Exactly solvable pieces for the mixed-spin (1/2, 3/2) Heisenberg model on a planar tiling (3³; 3⁴; 3⁶.6), J = (3/4, 1, −1/2, 1/2)

Spins 1/2 (A sites) and 3/2 (B and C sites) sit on an infinite planar tiling with the polygons (3³; 3⁴; 3⁶.6) around its vertices. Its 2D cell has eleven sites (A1 to A6, B1 to B3, C1, C2), and A4(0,1) is A4 shifted by (0,1) cells. Each cell's 30 bonds form four symmetry classes:
class 1, J₁ = 3/4: A1–A3, A1–A6, A2–A4, A2–A5, A3–A6, A4–A5 (making triangles)
class 2, J₂ = 1: A1–A2, A1–A4(0,1), A2–A6(−1,0), A3–A4(1,0), A3–A5, A5–A6(0,−1) (making hexagons)
class 3, J₃ = −1/2: A1–C2, A2–C1, A3–C2, A4–C1, A5–C1, A6–C2 (making three-arm stars)
class 4, J₄ = 1/2: A1–B1, A1–B3(0,1), A2–B1, A2–B2, A3–B1, A3–B2(1,0), A4–B2, A4–B3, A5–B1, A5–B3, A6–B2(1,0), A6–B3(0,1) (making a connected net)
H = Σ J Sᵢ·Sⱼ counts each bond once, with ħ = 1. Bound the ground-state energy per site, e.

Decimal bounds are rounded outwards (lower ones down, upper ones up). Gaps and percentages come from the printed numbers.

Let cₖ be the mean of ⟨S·S⟩ over class k. The classes have 6/11, 6/11, 6/11 and 12/11 bonds per site, so e = (9/22)c₁ + (6/11)c₂ − (3/11)c₃ + (6/11)c₄. An operator inequality on a small piece, averaged over its symmetry copies, constrains c₁, c₂, c₃ and c₄ in any state. Minimizing e under such constraints gives a lower bound. A piece's sites are numbered as listed, and a sum of spins shares its letter with its quantum number.

Single bonds allow −3/4 ≤ c₁, c₂ ≤ 1/4 for spins 1/2 and 1/2 and −5/4 ≤ c₃, c₄ ≤ 3/4 for spins 1/2 and 3/2, so e ≥ −141/88, with the optimum c = (−3/4, −3/4, 3/4, −5/4).

Stars.
(a) On the four-arm star {A1, A2, A4(0,1), B1, B3(0,1)}, K = S₂+S₃+S₄+S₅ and T = S₁+K give S₁·K = (1/2)T(T+1) − (1/2)K(K+1) − 3/8, with minimum −5/2 at (K, T) = (4, 7/2) (next −2 at (3, 5/2), then −3/2 at (2, 3/2)). Its bonds 1–2, 1–3 (class 2) and 1–4, 1–5 (class 4) give 2c₂ + 2c₄ ≥ −5/2, which the last optimum's −4 violates.
(b) On the six-arm star {A1, A2, A3, A6, A4(0,1), B1, B3(0,1)}, K = S₂+…+S₇ and T = S₁+K give S₁·K = (1/2)T(T+1) − (1/2)K(K+1) − 3/8, with minimum −3 at (K, T) = (5, 9/2) (next −5/2 at (4, 7/2), then −2 at (3, 5/2)). Its bonds 1–3, 1–4 (class 1), 1–2, 1–5 (class 2) and 1–6, 1–7 (class 4) give 2c₁ + 2c₂ + 2c₄ ≥ −3, which the last optimum's −11/2 violates.
By c₃ ≤ 3/4, (a) and (b), e = (3/11)(−c₃) + (3/44)(2c₂ + 2c₄) + (9/44)(2c₁ + 2c₂ + 2c₄) ≥ −9/44 − 15/88 − 27/44 = −87/88, now at c = (−1/4, −1/4, 3/4, −1).

Simplices gain nothing, as c = (−1/4, −1/4, 3/4, −1) still satisfies all 5 inequalities kept for these pieces, which aren't listed here.

Complete multipartite pieces.
(c) On the square pyramid {B1, A1, A5, A2, A3}, K = S₂+S₃, L = S₄+S₅ and T = S₁+K+L give S₁·K + S₁·L + K·L = (1/2)T(T+1) − (1/2)L(L+1) − (1/2)K(K+1) − 15/8, with minimum −7/2 at (K, L, T) = (1, 1, 1/2) (next −5/2 at (0, 1, 1/2)), up to swapping like groups of sites. Its bonds 2–5, 3–4 (class 1), 2–4, 3–5 (class 2) and 1–2, 1–3, 1–4, 1–5 (class 4) give 2c₁ + 2c₂ + 4c₄ ≥ −7/2, which the last optimum's −5 violates.
The new optimum also rests on a piece of an earlier kind.
(d) On the three-arm star {A1, A2, A3, A4(0,1)}, K = S₂+S₃+S₄ and T = S₁+K give S₁·K = (1/2)T(T+1) − (1/2)K(K+1) − 3/8, with minimum −5/4 at (K, T) = (3/2, 1) (next −3/4 at (1/2, 0), then 1/4 at (1/2, 1)). Its bonds 1–3 (class 1) and 1–2, 1–4 (class 2) give c₁ + 2c₂ ≥ −5/4, which the last optimum's −3/4 satisfies.
By c₃ ≤ 3/4, (d) and (c), e = (3/11)(−c₃) + (3/22)(c₁ + 2c₂) + (3/22)(2c₁ + 2c₂ + 4c₄) ≥ −9/44 − 15/88 − 21/44 = −75/88, now at c = (−1/4, −1/2, 3/4, −1/2).

Pieces with weighted inner bonds.
(e) On the triangle {B1, A1, A2}, K = S₂+S₃ and T = S₁+K give 2S₁·K + 5S₂·S₃ = T(T+1) + (3/2)K(K+1) − 15/2, with minimum −15/4 at (K, T) = (0, 3/2) and (1, 1/2) (next −3/4 at (1, 3/2), then 17/4 at (1, 5/2)). Its bonds 2–3 (class 2) and 1–2, 1–3 (class 4), counted with their weights, give 5c₂ + 4c₄ ≥ −15/4, which the last optimum's −9/2 violates.
(f) On the tetrahedron {C1, A2, A4, A5}, K = S₂+S₃+S₄ and T = S₁+K give −S₁·K + S₂·S₃ + S₂·S₄ + S₃·S₄ = −(1/2)T(T+1) + K(K+1) + 3/4, with minimum −3/2 at (K, T) = (1/2, 2) and (3/2, 3) (next 1/2 at (1/2, 1), then 3/2 at (3/2, 2)). Its bonds 2–3, 2–4, 3–4 (class 1) and 1–2, 1–3, 1–4 (class 3), counted with their weights, give 3c₁ − 3c₃ ≥ −3/2, which the last optimum's −3 violates.
(g) On the 7-site piece {A1, B1, A2, A3, B3(0,1), A6, A4(0,1)}, K = S₃+S₄, L = S₂+K, M = S₆+S₇, N = S₅+M, P = L+N and T = S₁+P give 3S₁·P + S₅·M + S₂·K = (3/2)T(T+1) − (3/2)P(P+1) + (1/2)N(N+1) − (1/2)M(M+1) + (1/2)L(L+1) − (1/2)K(K+1) − 39/8, with minimum −8 at (K, L, M, N, P, T) = (1, 1/2, 1, 1/2, 1, 1/2), (1, 1/2, 1, 3/2, 2, 3/2) and (1, 3/2, 1, 3/2, 3, 5/2) (next −7), up to swapping like groups of sites. Its bonds 1–4, 1–6 (class 1), 1–3, 1–7 (class 2) and 1–2, 1–5, 2–3, 2–4, 5–6, 5–7 (class 4), counted with their weights, give 6c₁ + 6c₂ + 10c₄ ≥ −8, which the last optimum's −19/2 violates.
(h) On the 7-site piece {A1, B1, A2, A3, B3(0,1), A6, A4(0,1)}, K = S₃+S₄, L = S₂+K, M = S₆+S₇, N = S₅+M, P = L+N and T = S₁+P give 5S₁·P + S₅·M + S₂·K = (5/2)T(T+1) − (5/2)P(P+1) + (1/2)N(N+1) − (1/2)M(M+1) + (1/2)L(L+1) − (1/2)K(K+1) − 45/8, with minimum −12 at (K, L, M, N, P, T) = (1, 3/2, 1, 3/2, 3, 5/2), (1, 3/2, 1, 5/2, 4, 7/2) and (1, 5/2, 1, 5/2, 5, 9/2) (next −11), up to swapping like groups of sites. Its bonds 1–4, 1–6 (class 1), 1–3, 1–7 (class 2) and 1–2, 1–5, 2–3, 2–4, 5–6, 5–7 (class 4), counted with their weights, give 10c₁ + 10c₂ + 14c₄ ≥ −12, which the last optimum's −29/2 violates.
By (e), (f), (g) and (h), e = (9/110)(5c₂ + 4c₄) + (1/11)(3c₁ − 3c₃) + (3/176)(6c₁ + 6c₂ + 10c₄) + (3/880)(10c₁ + 10c₂ + 14c₄) ≥ −27/88 − 3/22 − 3/22 − 9/220 = −273/440, now at c = (−3/20, −7/20, 7/20, −1/2).

Trial states give upper bounds.
Point the spins in a plane, with A1 at 0°, A2 at 90°, A3 at 90°, A4 at 0°, A5 at 0°, A6 at 0°, B1 at 225°, B2 at 225°, B3 at 225°, C1 at 30°, C2 at 30°, and turn them by 0° and 270° per cell along the two axes. Then c₁ = (1/12)cos 0° + (1/6)cos 90°, c₂ = (1/4)cos 90°, c₃ = (1/2)cos 30° + (1/4)cos 60° and c₄ = (3/4)cos 135°, so e ≤ −0.4073.
Put B1, B2 and B3 down and A1, A2, A3, A4, A5, A6, C1 and C2 up in every cell. Then 0 of 6, 0 of 6, 0 of 6 and 12 of 12 bonds are antiparallel, so c = (1/4, 1/4, 3/4, −3/4) and e ≤ −3/8 = −0.375.
On each antiparallel bond, with i up and j down, now apply exp(−2iθ SˣᵢSʸⱼ), and write s = sin θ, u = cos θ. These gates commute, and a partner of spin S shortens a site's mean spin by u^(2S). Summing 2S over a site's partners gives m = 6 (A1, A2, A3, A4, A5, A6), 4 (B1, B2, B3) and 0 (C1, C2). With g = uᵐ⁻¹, a gated bond's ⟨S·S⟩ is multiplied by gᵢgⱼ + s(gᵢ + gⱼ), and any other's by u^(2S) for each partner that its ends don't share:
  c₁ = (1/4)u⁶
  c₂ = (1/4)u⁶
  c₃ = (3/4)u⁶
  c₄ = −(3/4)u⁸ − (3/4)su³ − (3/4)su⁵
At s = 0.22, c ≈ (0.2154, 0.2154, 0.6463, −0.9139) and e ≤ −0.4691.

Each row keeps the pieces above it, except in the last column. Gaps run from the exact fractions above to the −0.4691 of the gated state, relative to its magnitude.
pieces added | inequalities kept for these pieces (the strongest for each left side) | e ≥ | gap | e ≥ from these and single bonds
single bonds | 8 | −1.6023 | 242% | −1.6023
stars | 37 | −0.9887 | 111% | −0.9887
simplices | 5 | −0.9887 | 111% | −1.1250
complete multipartite pieces | 7 | −0.8523 | 82% | −0.9205
pieces with weighted inner bonds | 204 | −0.6205 | 32% | −0.6205
The last column also rests on:
  3c₁ ≥ −3/4, from equal weights on the triangle {A1, A3, A6}
  c₂ + 2c₄ ≥ −9/4, from equal weights on the triangle {A1, A2, B1}
  2c₁ + 2c₂ ≥ −2, from equal weights on the square {A1, A5, A2, A3} (opposite corners first)
  for simplices, e = (3/11)c₂ + (3/11)(−c₃) + (3/22)(3c₁) + (3/11)(c₂ + 2c₄) ≥ −9/44 − 9/44 − 9/88 − 27/44 = −9/8
  for complete multipartite pieces, e = (3/22)c₂ + (3/11)(−c₃) + (3/44)(2c₁ + 2c₂) + (3/22)(2c₁ + 2c₂ + 4c₄) ≥ −9/88 − 9/44 − 3/22 − 21/44 = −81/88
Of the inequalities kept in all rows together, 242 aren't printed above, as no bound in the table needs them.

So −0.6205 ≤ e ≤ −0.4691. The gated state leaves slack 1.1714 in (e), 0.2073 in (f), 1.4458 in (g) and 3.5134 in (h). Multiplied by 9/110, 1/11, 3/176 and 3/880, that is 63%, 12%, 16% and 8% of the gap of 0.1514 (99% in all, owing to rounding). With e ≤ −0.4691, single bonds and the lettered inequalities force c₁ ≥ −0.702; c₃ ≥ −0.296; −1.100 ≤ c₄ ≤ 0.078.

Varying J₁ alone also uses:
  3c₁ ≥ −3/4, as above
  4c₂ + 4c₄ ≥ −7/2, from weights 2 (2–3, 4–5) and 1 (1–2, 1–3, 1–4, 1–5) on the bow tie {B1, A1, A2, A3, A5}
  5c₁ + 4c₂ ≥ −11/4, from weights 2 (1–2, 1–3, 1–4, 1–5) and 1 (4–5) on the 5-site piece {A1, A2, A4(0,1), A3, A6}
The bound is then a broken line:
J₁ | optimal c | e ≥
0 to 1/2 | (1/4, −1/8, 3/4, −3/4) | −15/22 + (3/22)J₁
1/2 to 19/26 | (−1/24, −1/4, 11/24, −5/8) | −53/88 − (1/44)J₁
19/26 to 5/6 | (−3/20, −7/20, 7/20, −1/2) | −123/220 − (9/110)J₁
5/6 to 11/7 | (−129/620, −53/124, 181/620, −25/62) | −3633/6820 − (387/3410)J₁
11/7 to 2 | (−1/4, −3/8, 1/4, −23/56) | −153/308 − (3/22)J₁